How densely can fermions fill a Landau level with some angular momenta forbidden?

Two species of fermions, in equal numbers, occupy one Landau level of the infinite plane, with magnetic length 1, and m is a pair's relative angular momentum. We bound the greatest filling ν, in particles per flux quantum, at which (a) no like pair has m = 1, and no unlike pair m = 0, 1 or 3; (b) no like pair has m = 1 or 5, and no unlike pair m = 1; (c) no like pair has m = 1, 3 or 5, and no unlike pair m = 0 or 3.

Ceilings on ν are rounded up, and ratios come from the printed numbers.

A particle has on average aₘ ≥ 0 partners of relative angular momentum m in its own species, and bₘ ≥ 0 in the other. The guiding centres Rⱼ have three nonnegative structure factors s = ⟨|Σⱼσⱼ exp(ik·Rⱼ)|²⟩/N, averaged over angles. In s₊, σ = 1 and the mean density's peak is removed; in s₋, σ = ±1 by species; and in sₓ, σ flips the species. With [f] = ∫s f exp(−x/2) dx, x = k² and Laguerre's Lₘ(x),

aₘ = ν − 2(−1)ᵐ + ([Lₘ]₊ + [Lₘ]₋)/2, bₘ = ν + ([Lₘ]₊ − [Lₘ]₋)/2, [Lₘ]ₓ = (−1)ᵐ(2 − bₘ).

The last relation holds because swapping a pair's labels is, by the statistics, swapping its positions. Likewise aₘ = 0 for even m. A nonnegative function has a nonnegative moment, and adding amplitudes until only ν is left caps ν. Interval arithmetic proves each inequality for all x ≥ 0.

(a) a₁ = b₀ = b₁ = b₃ = 0. Laughlin's Π(zᵢ − zⱼ)³, with the species apart, reaches ν = 1/3.
W₊ = 0.724L₀ + 0.2215L₁ + 0.0555L₂ − 0.0005L₃ = 1.0005 − 0.331x + 0.054x²/2 + 0.0005x³/6 ≥ 0
W₋ = 0.054L₀ − 0.0015L₁ + 0.0545L₂ − 0.0005L₃ = 0.1065 − 0.106x + 0.053x²/2 + 0.0005x³/6 ≥ 0
Y = 0.001L₀ − 0.001L₁ + 0.001L₂ = 0.001 − 0.001x + 0.001x²/2 ≥ 0

x | 0.5 | 1 | 2 | 4 | 6 | 10 | 15
W₊ | 0.842 | 0.697 | 0.447 | 0.114 | 0.005 | 0.474 | 2.392
W₋ | 0.060 | 0.027 | 0.001 | 0.112 | 0.443 | 1.780 | 4.760
Y | 0.001 | 0.001 | 0.001 | 0.005 | 0.013 | 0.041 | 0.099

So 0 ≤ [W₊]₊ + [W₋]₋ + [Y]ₓ + 0.001a₃ = 1.344 − 2.001ν, and ν ≤ 0.6717.

(b) a₁ = a₅ = b₁ = 0. Halperin's state, with powers 7 (like) and 2 (unlike), reaches ν = 2/9.
W₊ = 0.589L₀ + 0.243L₁ + 0.1565L₂ − 0.021L₃ + 0.033L₄ = 1.0005 − 0.625x + 0.2915x²/2 − 0.111x³/6 + 0.033x⁴/24 ≥ 0
W₋ = 0.197L₀ + 0.102L₁ + 0.0525L₂ + 0.021L₃ + 0.011L₄ = 0.3835 − 0.314x + 0.1815x²/2 − 0.065x³/6 + 0.011x⁴/24 ≥ 0
Y = 0.392L₀ + 0.203L₁ + 0.104L₂ + 0.042L₃ + 0.022L₄ = 0.763 − 0.625x + 0.362x²/2 − 0.13x³/6 + 0.022x⁴/24 ≥ 0

x | 0.5 | 1 | 2 | 3.4 | 3.9 | 8.5 | 15
W₊ | 0.722 | 0.504 | 0.208 | 0.017 | 0.001 | 2.035 | 31.59
W₋ | 0.248 | 0.150 | 0.039 | 0.0004 | 0.003 | 0.011 | 2.733
Y | 0.493 | 0.298 | 0.078 | 0.001 | 0.005 | 0.007 | 5.394

So 0 ≤ [W₊]₊ + [W₋]₋ + [Y]ₓ = 1.934 − 2.001ν, and ν ≤ 0.9666.

(c) a₁ = a₃ = a₅ = b₀ = b₃ = 0. Halperin's state, with powers 7 (like) and 4 (unlike), reaches ν = 2/11.
W₊ = 0.364L₀ + 0.225L₁ + 0.168L₂ + 0.1115L₃ + 0.0745L₄ + 0.038L₅ + 0.019L₆ = 1 − 1.4975x + 1.6145x²/2 − 1.1695x³/6 + 0.5495x⁴/24 − 0.152x⁵/120 + 0.019x⁶/720 ≥ 0
W₋ = 0.359L₀ + 0.225L₁ + 0.168L₂ + 0.1055L₃ + 0.0745L₄ + 0.041L₅ + 0.02L₆ = 0.993 − 1.5005x + 1.6415x²/2 − 1.2135x³/6 + 0.5795x⁴/24 − 0.161x⁵/120 + 0.02x⁶/720 ≥ 0

x | 0.5 | 1 | 1.5 | 1.9 | 4 | 6.4 | 6.8 | 6.9
W₊ | 0.430 | 0.136 | 0.019 | 0.0002 | 0.124 | 0.010 | 0.003 | 0.004
W₋ | 0.424 | 0.134 | 0.019 | 0.0005 | 0.100 | 0.002 | 0.014 | 0.020

So 0 ≤ [W₊]₊ + [W₋]₋ + 0.003b₅ + 0.001b₆ = 1.002 − 2ν, and ν ≤ 0.5010.

Optimized ceilings on ν follow, first from the pair constraints up to a given m, and last with one group of them left out.

Constraints | (a) | (b) | (c) | Time
m ≤ 3 | 0.6668 | – | – | 0.1 s
m ≤ 5 | 0.6301 | 0.9654 | 0.6668 | 0.1 s
m ≤ 7 | 0.6070 | 0.8984 | 0.4993 | 0.2 s
m ≤ 11 | 0.5889 | 0.8921 | 0.4877 | 0.2 s
m ≤ 15 | 0.5885 | 0.8915 | 0.4782 | 0.3 s
m ≤ 19 | 0.5857 | 0.8907 | 0.4753 | 0.5 s
m ≤ 18 without aₘ ≥ 0 | 0.5893 | 0.8928 | 0.4855 | –
m ≤ 19 without bₘ ≥ 0 | 0.6211 | 0.8908 | 0.4753 | –
m ≤ 19 without sₓ ≥ 0 | 0.6186 | 0.8908 | 0.4753 | –

So the greatest filling lies (a) between 1/3 and 0.5857, a ratio of 1.76; (b) between 2/9 and 0.8907, a ratio of 4.01; (c) between 2/11 and 0.4753, a ratio of 2.61. With pair constraints alone, the relaxations' optima begin with these uncertified amplitudes, where 0 means under 0.0005:

m | 0 | 1 | 2 | 3 | 4 | 5 | 6 | 7 | 8 | 9
(a) aₘ | 0 | 0 | 0 | 2.64 | 0 | 1.16 | 0 | 0 | 0 | 0
(a) bₘ | 0 | 0 | 2.58 | 0 | 0 | 0 | 0 | 1.74 | 0 | 2.98
(b) aₘ | 0 | 0 | 0 | 4.49 | 0 | 0 | 0 | 0.09 | 0 | 4.44
(b) bₘ | 1.14 | 0 | 1.24 | 1.74 | 0.71 | 1.32 | 0 | 0 | 1.87 | 1.13
(c) aₘ | 0 | 0 | 0 | 0 | 0 | 0 | 0 | 5.50 | 0 | 0.51
(c) bₘ | 0 | 1.39 | 0.14 | 0 | 1.30 | 0.73 | 0.14 | 0.13 | 0 | 0.17